Sums of squares for the gap of a qutrit chain with a matrix-product ground state

On an infinite chain with the states |0⟩, |1⟩, |2⟩, Ω has amplitudes ⋯A(s₁)A(s₂)⋯, where
A(0) = [[1,1], [−1,1]]
A(1) = [[1,−1], [−1,−1]]
A(2) = [[1,−2], [2,1]]
In H = Σhᵢ, each h projects 2 adjacent sites on the kernel of their density matrix in Ω. Bound the bulk gap Δ.

All bounds are rounded outwards (lower ones down, upper ones up). The percentage width comes from the printed bounds, as does the percentage after “at least”, which is rounded down.

The entries of A(s₁)A(s₂) give the 2-site states that occur in Ω:
(1,1): 3|02⟩ + 2|10⟩ + 2|11⟩ − |12⟩ + 3|20⟩ + 3|21⟩ − 3|22⟩
(1,2): 2|00⟩ − 2|01⟩ − |02⟩ − 3|12⟩ − |20⟩ + |21⟩ − 4|22⟩
(2,1): −2|00⟩ − 2|01⟩ + |02⟩ − 3|12⟩ + |20⟩ + |21⟩ + 4|22⟩
(2,2): 3|02⟩ − 2|10⟩ + 2|11⟩ + |12⟩ + 3|20⟩ − 3|21⟩ − 3|22⟩
They span 4 of 9 dimensions. Products of length 2 span all 2×2 matrices and 3 sites have exactly 4 zero-energy states. So on any longer stretch those differ only by their end indices, and Ω is the infinite chain's only one. The range of h, split into the parts P that it does not mix, is the orthogonal complement, spanned by these orthogonal vectors (squared norms in brackets):
P₁: φ₁ = |02⟩ − |20⟩ (2); φ₂ = |00⟩ + |02⟩ − 3|11⟩ + |20⟩ (12); φ₃ = 53|00⟩ + 5|02⟩ + 21|11⟩ + 5|20⟩ + 24|22⟩ (3876)
P₂: φ₄ = |01⟩ + |10⟩ − |12⟩ − |21⟩ (4); φ₅ = 2|01⟩ − 2|10⟩ − |12⟩ + |21⟩ (10)

The transfer map E(X) = ΣA(s)XA(s)ᵀ is [[3,−2,−2,6], [0,1,−4,0], [0,−4,1,0], [6,2,2,3]] on X₁₁,X₁₂,X₂₁,X₂₂. From (x + 3)²(x − 5)(x − 9) = 0 its top eigenvalue is λ = 9, with left eigenvector L = diag(1, 1) and right R = diag(1, 1). The next in modulus is 5, so the correlation length is 1.70.

Upper bound. Superpose, with phases zˣ = e^(ikx), the states in which site x has B in place of A, where B(0) = e₁₂ − 2e₂₁, B(1) = −e₂₁, B(2) = 3e₁₁ + 2e₁₂ + 3e₂₂ in matrix units eᵢⱼ. A term of H feels only the copies with B under it, and each φ contributes:
φ | N = ⟨φ|BA + zAB⟩ | tr(N†LNR)/‖φ‖²
φ₁ | (1−z)e₁₁ + (−4+4z)e₁₂ + (1−z)e₂₁ + (1−z)e₂₂ | 19 − 19 cos k
φ₂ | (2+2z)e₁₁ + (7+7z)e₁₂ + (−4−10z)e₂₁ + (2+2z)e₂₂ | 115/6 + (97/6) cos k
φ₃ | (130+22z)e₁₁ + (−13−13z)e₁₂ + (−8+34z)e₂₁ + (22+130z)e₂₂ | 18163/1938 + (5617/1938) cos k
φ₄ | (−2−4z)e₁₁ + (4+2z)e₁₂ + (1+5z)e₂₁ + (2+4z)e₂₂ | 43/2 + (29/2) cos k
φ₅ | (−1−7z)e₁₁ + (−7−z)e₁₂ + (−4−4z)e₂₁ + (1+7z)e₂₂ | 91/5 + (37/5) cos k
The sum 281781/3230 + (70947/3230) cos k, over λ²tr(LR) = 162, is the energy per site: 3266/4845 at k = 0. Less their component 1/3 along Ω, copies 0,1,2,3 sites apart overlap by 13/9, 7/9, 43/81, 191/729, and the Fourier sum of all overlaps is the squared norm per site, 95/18. So Δ ≤ 0.128. The single mode Σₓe^(ikx)(Oₓ − ⟨O⟩)Ω with O = |2⟩⟨0| and k = 0 gives 0.169. Optimizing B on 1, 2, 3, 4, 5 sites (8, 24, 72, 216, 648 parameters, 2 s) gives Δ ≤ 0.126, 0.112, 0.110, 0.109, 0.109 at k = 0.

Lower bounds. Let εₘ be the least nonzero level of m consecutive terms with open ends. Terms more than 1 apart commute, so their products are ≥ 0, and ‖h‖ ≤ 1. Squaring the block and adding its translates, as Knabe did, then gives Δ ≥ (mεₘ − 1)/(m − 1), which no length below makes positive. More flexibly, a semidefinite program makes Σᵢⱼhᵢhⱼ/(m − |i − j|) − γΣhᵢ/m + Y⊗1 − 1⊗Y ≥ 0 on the block, where Y acts on the excited states of m − 1 terms, within each class of strings that they connect. Over all translates Y cancels and only distant products are missing, so H² ≥ γH and Δ ≥ γ.
m | largest matrix | εₘ ≥ | unknowns in Y | γ | seconds
2 | 14 | 0.2553 | 9 | fails (≈ −0.33) | 0.01
3 | 41 | 0.1805 | 144 | 0.0379 | 0.05
4 | 122 | 0.1506 | 1521 | 0.0939 | 2
5 | 365 | 0.1371 | – | not run | 0.1

What mattered at m = 4. Each version of that inequality is limited by a worst block state (uncertified), whose products at distance 0, 1, … add up to about the best γ, in units of its energy. With Y = 0 it has 14, 36, 36, 14% of its energy on successive terms, whereas Y forces equal shares.
version | % of its energy in the leading parts of h | products by distance | γ
Y = 0 | P₁: 54, P₂: 46 | 1.000, −1.161, 0.051, 0.002 | none
no products beyond distance 1 | P₁: 52, P₂: 48 | 1.000, −1.122 | none
full | P₂: 53, P₁: 47 | 1.0000, −0.9871, 0.0707, 0.0103 | 0.0939
The best trial state puts 44, 56% of its energy in P₁, P₂.

So 0.0939 ≤ Δ ≤ 0.109, a width of 14% of the upper bound. The level ε₅ exceeds Δ by at least 25%. A ring of 9 sites has gap 0.110 (uncertified), but these bounds are for the infinite chain.